A ground-state bootstrap for a spin-½ chain with XZX and ZZ terms

Each site n ∈ ℤ has a spin ½, with Pauli matrices Xₙ, Yₙ, Zₙ, and

H = Σₙ [XₙZₙ₊₁Xₙ₊₂ + ZₙZₙ₊₁].

Without a trial state, bound ⟨XₙZₙ₊₁Xₙ₊₂⟩ and the energy per site, e, in every translation-invariant ground state.

Bounds are rounded outwards (lower ones down, upper ones up). Widths and percentages come from the printed bounds.

A ground state is stationary and no local operator A can lower its energy, so ⟨[H, A]⟩ = 0 and ⟨A†[H, A]⟩ ≥ 0. Here

[H, Xₙ] = 2i(Zₙ₋₁Yₙ + YₙZₙ₊₁ + Xₙ₋₁YₙXₙ₊₁),
[H, Yₙ] = 2i(−Zₙ₋₁Xₙ − XₙZₙ₊₁ + Xₙ₋₂Zₙ₋₁Zₙ − Xₙ₋₁XₙXₙ₊₁ + ZₙZₙ₊₁Xₙ₊₂),
[H, Zₙ] = 2i(−Xₙ₋₂Zₙ₋₁Yₙ − YₙZₙ₊₁Xₙ₊₂).

A semidefinite program over locally translation-invariant density matrices on three spins gives only ⟨XₙZₙ₊₁Xₙ₊₂⟩ ≤ 1. Each line adds one equation, or the real part of one inequality, rescaled and with its strings translated to the origin. It was picked for its gain and brevity, from up to 12 violated ones tried at that step. Its value at the previous optimum and the program's new bound follow. Any last steps that gained almost nothing are left out.
- A = Z₁ − 3Z₂: ⟨X₁Z₂X₃⟩ ≤ 0 (was 1.00), and now ⟨XₙZₙ₊₁Xₙ₊₂⟩ ≤ 0.001.

Starting afresh from e ≤ 1.415:
- A = X₁X₂: ⟨Z₁Z₂ + X₁Z₂X₃⟩ ≤ 0 (was 1.41), and now e ≤ 0.001.
No short condition was found that clearly improves ⟨XₙZₙ₊₁Xₙ₊₂⟩ ≥ −1.

The state may be averaged over complex conjugation and over the Pauli strings that commute with H, which settles many equations. With the remaining ones that fit the window (for single strings A within it), and the inequalities of all A on k adjacent spins, the bounds are as follows. Widths are those of e, relative to the estimate |e| ≈ 1.15067 from the trial state below.

spins | k | equations | ⟨XₙZₙ₊₁Xₙ₊₂⟩ | e | width / |e| | time
3 | 2 | 0 | −1 to 0.001 | −1.415 to −0.333 | 94% | 0.08 s
4 | 2 | 0 | −1 to 0.001 | −1.415 to −0.333 | 94% | 0.1 s
5 | 3 | 2 | −0.947 to −0.111 | −1.225 to −0.710 | 45% | 0.2 s
6 | 4 | 8 | −0.919 to −0.175 | −1.216 to −0.853 | 32% | 2 s
7 | 4 | 64 | −0.882 to −0.216 | −1.208 to −0.884 | 28% | 16 s

A matrix-product state of bond dimension 32 has ⟨XₙZₙ₊₁Xₙ₊₂⟩ = −0.4407 and proves e ≤ −1.15067. On seven spins:

conditions | ⟨XₙZₙ₊₁Xₙ₊₂⟩
equations only | −0.882 to 0.882
equations, k = 1 | −0.882 to 0.001
equations, k = 2 | −0.882 to 0.001
equations, k = 3 | −0.882 to −0.138
equations, k = 4 | −0.882 to −0.216
e ≤ −1.15067 only | −0.904 to −0.246
equations, k = 4, e ≤ −1.15067 | −0.819 to −0.333

On seven spins positivity alone gives e ≥ −1.208, and commutators add nothing to these digits. Without a trial state, the best bounds are −0.882 ≤ ⟨XₙZₙ₊₁Xₙ₊₂⟩ ≤ −0.216 and −1.208 ≤ e ≤ −0.884. They come from the first table's row for seven spins. The programs' certificates are not printed.